Envelope bounds from Coulomb and oscillator tangents

(a) A particle in two dimensions has H = −∇² + V with V = √(r² + 16)/2 − 2/r (ħ²/2m = 1). E(n, ℓ) is the level with n radial nodes and angular momentum ℓ. Enclose E(0, 1), E(0, 8) and E(1, 5).
(b) As in (a), with V = √(r² + 16) − 2/r.
(c) As in (a), with V = 8√(r² + 16) − 2/r.

Bounds are rounded outwards (lower ones down, upper ones up). Percentage gaps come from the rounded numbers as printed.

(a) Here V′ = 2/r² + r/(2√(r² + 16)), and
  (r²V′)′ = r²(r² + 24)/(r² + 16)^(3/2) ≥ 0
  (V′/r)′ = −6/r⁴ − r/(2(r² + 16)^(3/2)) ≤ 0
So V is convex in −1/r and concave in r². It lies above each tangent A − Z/r, with levels A − Z²/(2n + 2ℓ + 1)², and below each tangent B + ω²r², with levels B + ω(4n + 2ℓ + 2).

E(0, 1). The best Coulomb contact solves r³V′ = 9/2, near r = 1.73. At r = 5/3, Z = r²V′ = 593/234 and A = V + rV′ = 97/39, so E ≥ 97/39 − (593/702)² > 1.773. For the oscillator r³V′ = 8 near 2.35. At r = 5/2, ω² = V′/(2r) = 8/125 + √89/178 and B = V − rV′/2 = 153√89/712 − 6/5, so E ≤ 153√89/712 − 6/5 + 4√(8/125 + √89/178) < 2.196.

E(0, 8). The best Coulomb contact solves r³V′ = 289/2, near r = 6.73. At r = 20/3, Z = r²V′ = 2 + 500√34/153 and A = V + rV′ = 59√34/51, so E ≥ 59√34/51 − (2/17 + 500√34/2601)² > 5.211. For the oscillator r³V′ = 162 near 6.99. At r = 7, ω² = V′/(2r) = 1/343 + √65/260 and B = V − rV′/2 = 81√65/260 − 3/7, so E ≤ 81√65/260 − 3/7 + 18√(1/343 + √65/260) < 5.399.

E(1, 5). The best Coulomb contact solves r³V′ = 169/2, near r = 5.64. At r = 11/2, Z = r²V′ = 2 + 1331√185/1480 and A = V + rV′ = 153√185/370, so E ≥ 153√185/370 − (2/13 + 1331√185/19240)² > 4.425. For the oscillator r³V′ = 128 near 6.47. At r = 6, ω² = V′/(2r) = 1/216 + √13/104 and B = V − rV′/2 = 17√13/26 − 1/2, so E ≤ 17√13/26 − 1/2 + 16√(1/216 + √13/104) < 5.030.

The bounds, and their gap as a share of the state's kinetic energy, are
level | lower | upper | numerical (uncertified) | kinetic energy (uncertified) | gap
E(0, 1) | 1.773 | 2.196 | 1.9164 | 0.870 | 49%
E(0, 8) | 5.211 | 5.399 | 5.3520 | 1.64 | 11%
E(1, 5) | 4.425 | 5.030 | 4.8788 | 1.50 | 40%

(b) Here V′ = 2/r² + r/√(r² + 16), and
  (r²V′)′ = 2r²(r² + 24)/(r² + 16)^(3/2) ≥ 0
  (V′/r)′ = −6/r⁴ − r/(r² + 16)^(3/2) ≤ 0
So V is convex in −1/r and concave in r².

E(0, 1). The best Coulomb contact solves r³V′ = 9/2, near r = 1.56. At r = 3/2, Z = r²V′ = 2 + 27√73/292 and A = V + rV′ = 41√73/73, so E ≥ 41√73/73 − (2/3 + 9√73/292)² > 3.93. For the oscillator r³V′ = 8 near 2.05. At r = 2, ω² = V′/(2r) = 1/8 + √5/20 and B = V − rV′/2 = 9√5/5 − 3/2, so E ≤ 9√5/5 − 3/2 + 4√(1/8 + √5/20) < 4.48.

E(0, 8). The best Coulomb contact solves r³V′ = 289/2, near r = 5.49. At r = 11/2, Z = r²V′ = 2 + 1331√185/740 and A = V + rV′ = 153√185/185, so E ≥ 153√185/185 − (2/17 + 1331√185/12580)² > 8.82. For the oscillator r³V′ = 162 near 5.69. At r = 11/2, ω² = V′/(2r) = 8/1331 + √185/185 and B = V − rV′/2 = 249√185/740 − 6/11, so E ≤ 249√185/740 − 6/11 + 18√(8/1331 + √185/185) < 9.11.

E(1, 5). The best Coulomb contact solves r³V′ = 169/2, near r = 4.63. At r = 9/2, Z = r²V′ = 2 + 729√145/580 and A = V + rV′ = 113√145/145, so E ≥ 113√145/145 − (2/13 + 729√145/7540)² > 7.64. For the oscillator r³V′ = 128 near 5.28. At r = 5, ω² = V′/(2r) = 1/125 + √41/82 and B = V − rV′/2 = 57√41/82 − 3/5, so E ≤ 57√41/82 − 3/5 + 16√(1/125 + √41/82) < 8.55.

The bounds, and their gap as a share of the state's kinetic energy, are
level | lower | upper | numerical (uncertified) | kinetic energy (uncertified) | gap
E(0, 1) | 3.93 | 4.48 | 4.162 | 1.10 | 50%
E(0, 8) | 8.82 | 9.11 | 9.045 | 2.48 | 12%
E(1, 5) | 7.64 | 8.55 | 8.357 | 2.24 | 41%

(c) Here V′ = 2/r² + 8r/√(r² + 16), and
  (r²V′)′ = 16r²(r² + 24)/(r² + 16)^(3/2) ≥ 0
  (V′/r)′ = −6/r⁴ − 8r/(r² + 16)^(3/2) ≤ 0
So V is convex in −1/r and concave in r².

E(0, 1). The best Coulomb contact solves r³V′ = 9/2, near r = 1.05. At r = 1, Z = r²V′ = 2 + 8√17/17 and A = V + rV′ = 144√17/17, so E ≥ 144√17/17 − (2/3 + 8√17/51)² > 33.20. For the oscillator r³V′ = 8 near 1.30. At r = 4/3, ω² = V′/(2r) = 27/64 + 3√10/10 and B = V − rV′/2 = 152√10/15 − 9/4, so E ≤ 152√10/15 − 9/4 + 4√(27/64 + 3√10/10) < 34.48.

E(0, 8). The best Coulomb contact solves r³V′ = 289/2, near r = 3.05. At r = 3, Z = r²V′ = 226/5 and A = V + rV′ = 272/5, so E ≥ 272/5 − (226/85)² = 341964/7225 > 47.33. For the oscillator r³V′ = 162 near 3.16. At r = 13/4, ω² = V′/(2r) = 64/2197 + 16√17/85 and B = V − rV′/2 = 681√17/85 − 12/13, so E ≤ 681√17/85 − 12/13 + 18√(64/2197 + 16√17/85) < 48.27.

E(1, 5). The best Coulomb contact solves r³V′ = 169/2, near r = 2.62. At r = 5/2, Z = r²V′ = 2 + 250√89/89 and A = V + rV′ = 456√89/89, so E ≥ 456√89/89 − (2/13 + 250√89/1157)² > 43.52. For the oscillator r³V′ = 128 near 2.95. At r = 3, ω² = V′/(2r) = 113/135 and B = V − rV′/2 = 159/5, so E ≤ 159/5 + 16√(113/135) < 46.44.

The bounds, and their gap as a share of the state's kinetic energy, are
level | lower | upper | numerical (uncertified) | kinetic energy (uncertified) | gap
E(0, 1) | 33.20 | 34.48 | 34.022 | 2.53 | 51%
E(0, 8) | 47.33 | 48.27 | 48.147 | 8.07 | 12%
E(1, 5) | 43.52 | 46.44 | 46.114 | 7.22 | 40%